The second [3,1]G° level of four electrons on a many-valley donor of charge 18, by projecting the repulsion

In an isotropic effective-mass model, four electrons with spin and valley labels are bound to a fixed charge Z = 18. In the continuum and in effective hartree, H = Σᵢ(pᵢ²/2 − 18/rᵢ) + Σᵢ<ⱼ 1/rᵢⱼ. The sector [3,1]G° has an orbital function of Young symmetry [3,1] (three electrons can share an orbital, but not four), L = 4 and odd parity, with multiplets at E₁ ≤ E₂ ≤ …. Enclose E₂.

Bounds and ranges are rounded outwards (lower ends down, upper ends up), with the blocks' levels rounded down. The shares kept and each step's gap come from the printed numbers.

Without repulsion the orbitals lie at −162/n², and [3,1]G° begins with 1s²2p5g (two levels) at −370.98; 1s²2p6g (two levels) at −369. So E₂ ≥ −370.98. As Z → ∞ the second level becomes 1s²2p5g. The hydrogenic Slater integrals of 1s²2p5g, in units of Z, are F⁰ = 5/8 for 1s²; F⁰ = 59/243, G¹ = 112/2187 for 1s2p; F⁰ = 0.04000, G⁴ = 325/3265173504 for 1s5g; F⁰ = 0.03999, F² = 0.002634, G³ = 1.267×10⁻⁴, G⁵ = 8.897×10⁻⁵ for 2p5g.

For a projector P on pair functions, Cauchy–Schwarz gives 1/r₁₂ ≥ P(P r₁₂ P)⁻¹P (Bazley). With a single function this replaces ⟨1/r₁₂⟩ by 1/⟨r₁₂⟩. At Z = 18 the six pairs of 1s²2p5g [3,1]G° are:
pair | number | ⟨1/r₁₂⟩ | ⟨r₁₂⟩ | share kept
1s² [2]S | 1 | F⁰ = 11.25 | 0.1215 | 73%
1s2p [1,1]P° | 0.000000006 | F⁰ − G¹/3 = 4.063 | 0.2990 | 82%
1s2p [2]P° | 2.0000 | F⁰ + G¹/3 = 4.678 | 0.2838 | 75%
1s5g [1,1]G | 1.3333 | F⁰ − G⁴/9 = 0.7200 | 1.530 | 91%
1s5g [2]G | 0.6667 | F⁰ + G⁴/9 = 0.7200 | 1.530 | 91%
2p5g [1,1]G° | 0.6667 | F⁰ − F²/5 + G³/21 − G⁵/33 = 0.7104 | 1.554 | 91%
2p5g [2]G° | 0.3333 | F⁰ − F²/5 − G³/21 + G⁵/33 = 0.7103 | 1.554 | 91%
Summed over pairs, that keeps 17.2 of a repulsion of 22.8.

Let P cover all pairs from 1s, 2p, 5g, so that an electron outside this set feels no repulsion. Lower all omitted orbitals of each l to the first of them, written for instance ≥6g (Fox). This comparison Hamiltonian splits into blocks. The inner block, with all four in the set, has 22 states, starting at −353.992 and −353.724. The others have infinitely degenerate levels. Here are the lowest few, one for each symmetry of the core, which is named by its largest component:
1s²2p [2,1]P° + ≥6g: −349.462 − 162/36 ≥ −353.962
1s²2p [3]P° + ≥6g: −349.194 − 162/36 ≥ −353.694
1s² [2]S + ≥3d, ≥4f: −315.741 − 162/9 − 162/16 ≥ −343.866
1s²5g [2,1]G + ≥3p: −320.914 − 162/9 ≥ −338.914
The first undercuts −353.724, so E₂ ≥ −353.962.

Next we add hydrogenic shells or compact orbitals r^(l+j) exp(−36r), j = 0, 1, …, whose one-electron levels are also replaced by lower bounds. Compact (1,1) means one s and one p in all. At each step E₂ lies above the lesser of the two block columns, and below full CI in the same orbitals, all verified in interval arithmetic. Gaps are relative to 21.896, the best CI energy's rise above −370.98, and times leave out the integrals and the other moves.
step | added | states | inner block's second level | lowest other block | CI | gap | seconds | other moves tried, and their gaps
1 | 1s, 2p, 5g | 22 | −353.724 | [2,1]P° + ≥6g at −353.962 | −348.226 | 26% | 0.2 | –
2 | compact (1,1) | 84 | −351.317 | [2,1]P° + ≥6g at −351.640 | −348.341 | 15% | 0.06 | 6g: 24%
3 | compact (2,2,1) | 510 | −350.394 | [2,1]P° + ≥6g at −350.835 | −348.519 | 11% | 0.3 | 6g: 13%
4 | 6g | 1365 | −350.392 | [2,1]P° + ≥7g at −349.642 | −348.682 | 7.8% | 0.4 | compact (3,3,2,1): 8.2%
5 | compact (3,3,2,1) | 6898 | −349.918 | [2,1]P° + ≥7g at −349.255 | −348.822 | 5.0% | 2.0 | 3p, 7g: 5.5%
6 | 3p, 7g | 14945 | −349.750 | [2,1]P° + ≥8g at −348.357 | −349.035 | 3.3% | 3.6 | compact (5,4,3,2): 3.4%
7 | compact (5,4,3,2) | 41454 | −349.568 | [2,1]P° + ≥8g at −348.200 | −349.084 | 2.2% | 8.0 | 4p, 8g: 2.9%
Step 4 moves the limiting block's ≥6g to ≥7g, worth 162(1/36 − 1/49) = 1.19, and the bound, now set by the inner block, gains 0.443. Thus −349.568 ≤ E₂ ≤ −349.084, from step 7.

These diagnostics are uncertified, and use unrounded values. The last CI state's repulsion of 21.0 comes mainly from the pair symmetries below. The fourth column is the share that the projection misses in each step's own CI state. The last is how far the second inner level, whichever state that then is, falls if this symmetry's repulsion is dropped.
symmetry | pairs | repulsion | missed at steps 1–7 | fall
[2]S | 1.00 | 10.9 | 27%, 6.6%, 3.3%, 3.3%, 2.4%, 2.4%, 1.9% | 10.9
[2]P° | 2.00 | 8.28 | 25%, 15%, 6.9%, 6.9%, 3.2%, 2.3%, 1.5% | 7.20
[1,1]G | 1.33 | 0.801 | 9.2%, 9.2%, 9.2%, 1.5%, 1.5%, 1.0%, 1.0% | 0.487
[2]G | 0.67 | 0.401 | 9.2%, 9.2%, 9.2%, 1.5%, 1.5%, 1.0%, 1.0% | 0.356
[1,1]G° | 0.67 | 0.396 | 9.4%, 9.4%, 9.4%, 2.1%, 2.1%, 1.7%, 1.7% | 0.264
[2]G° | 0.33 | 0.198 | 9.4%, 9.4%, 9.4%, 2.1%, 2.1%, 1.7%, 1.7% | 0.116
In all 0.35 is missed, 59% of it in [2]S pairs, against a last gap of 0.484. Traces aside, the CI state (in brackets, the inner block's) has 2.000 (2.000) s, 1.000 (1.000) p and 1.000 (1.000) g electrons, and in unscreened orbitals it includes 89.2% (90.7%) 1s²2p5g, 8.6% (6.9%) 1s²2p6g and 1.4% (1.2%) 1s²3p5g.

A core with L = 0 and even parity can't couple with a free electron to G°. The [3,1]G° continuum starts at the lowest [2,1]P° level of three electrons, which a separate calculation puts in [−345.35, −345.34]. So E₂ is bound by 3.73 to 4.23. Step 7's other eigenvalues put E₁ in [−350.193, −349.805]. With the inner block's next level in place of its second, the lower bound on E₃ first clears −349.084 at step 6, with −348.974, and reaches −348.817 at step 7, which proves E₃ − E₂ ≥ 0.267.

Beyond first order, Δ = E₂ + (229/200)Z² − 1.26421Z lies in [−1.344, −0.859]. Projection and CI at other charges give:
Z = 6 (1s, 2p, 3d, 5g–9g + 14 compact): E₂ in [−34.785, −34.426], Δ in [−1.151, −0.791]
Z = 10 (1s, 2p–3p, 5g–8g + 14 compact): E₂ in [−102.995, −102.746], Δ in [−1.138, −0.888]